A wire with nine sharp bends

A hard-walled strip of width 1 has mitred corners. Its centre line comes from infinity, turns 75° left at A, runs 1, turns 60° right at B, runs 2.5, turns 150° left at C, runs 4, turns 120° right at D, runs 1.5, turns 60° right at E, runs 2, turns 105° left at F, runs 1.5, turns 90° right at G, runs 2, turns 60° left at H, runs 3, turns 75° right at I, and goes on for ever. Bound the eigenvalues λₙ of −∇² below the continuum's edge π².

Bounds are rounded outwards (lower ones down, upper ones up), and the sector's radius is rounded down. Gaps and binding energies come from the printed numbers.

A 30° sector of radius 3.863 fits into the outer corner at C, out to the inner corner. The first zero of J₆ is below 9.937, so λ₁ ≤ (9.937/3.863)² ≤ 6.618, which is already below the edge.

Let the two leads start 1/4 beyond the first and last inner corners. Cut each lead off. A hard wall at the cut raises the levels. A Robin wall with the coefficient κ = √(t − ε), where t is that lead's threshold, can only lower any level that lies below the energy ε. With ε at the edge, finite elements (Lehmann–Goerisch from below, Ritz from above) bracket the count:

lead kept, in widths | Robin levels ≥ | hard levels ≤ | count | time
0 | 5.816, 7.838, 8.345, 9.030, 9.161, 9.777, 10.46 | 5.818, 7.841, 8.347, 9.704, 9.988 | 4 to 6 | 0.9 s
1/2 | 5.817, 7.838, 8.345, 9.216, 9.328, 9.780, 10.43 | 5.818, 7.841, 8.347, 9.652, 9.661, 10.04 | 5 to 6 | 1.1 s
3/2 | 5.817, 7.838, 8.345, 9.336, 9.437, 9.785, 10.34 | 5.818, 7.841, 8.347, 9.436, 9.538, 9.847, 10.50 | 6 | 1.2 s

Putting ε at each level gives the lower bounds below, and trial tails that decay at the rate κ give the upper ones. Binding is the edge minus the upper bound.

n | κ | lower | upper | binding/edge | gap/binding
1 | 2.012 | 5.81723 | 5.81736 | 41.1% | 0.0032%
2 | 1.424 | 7.83911 | 7.83974 | 20.6% | 0.031%
3 | 1.233 | 8.34576 | 8.34652 | 15.4% | 0.050%
4 | 0.6995 | 9.37972 | 9.38003 | 4.96% | 0.063%
5 | 0.6219 | 9.48239 | 9.48256 | 3.92% | 0.044%
6 | 0.266 | 9.79857 | 9.79872 | 0.72% | 0.21%

So exactly six levels lie below the edge. By the same method, a lone bend has its lowest level in [9.7195, 9.7199] at 60°, [9.5159, 9.5166] at 75°, [9.1690, 9.1702] at 90°, [8.6429, 8.6454] at 105°, [7.9131, 7.9186] at 120° and [5.8233, 5.8309] at 150°. So by the upper bounds λ₁ binds 1.00 times as strongly as the sharpest bend alone. The table gives the trial probabilities (uncertified).

n | AB | BC | CD | DE | EF | FG | GH | HI | both ends
1 | 0.5% | 49.8% | 49.7% | <0.1% | <0.1% | <0.1% | <0.1% | <0.1% | <0.1%
2 | <0.1% | 0.3% | 44.5% | 47.5% | 6.2% | 1.3% | 0.2% | <0.1% | <0.1%
3 | <0.1% | <0.1% | 2.6% | 1.7% | 30.6% | 49.1% | 15.6% | 0.4% | <0.1%
4 | 37.4% | 16.5% | 3.5% | <0.1% | <0.1% | <0.1% | <0.1% | <0.1% | 42.6%
5 | <0.1% | <0.1% | 0.1% | <0.1% | 1.6% | 0.7% | 6.7% | 50.7% | 40.2%
6 | <0.1% | <0.1% | 0.9% | 0.8% | 14.1% | 6.7% | 38.8% | 19.0% | 19.7%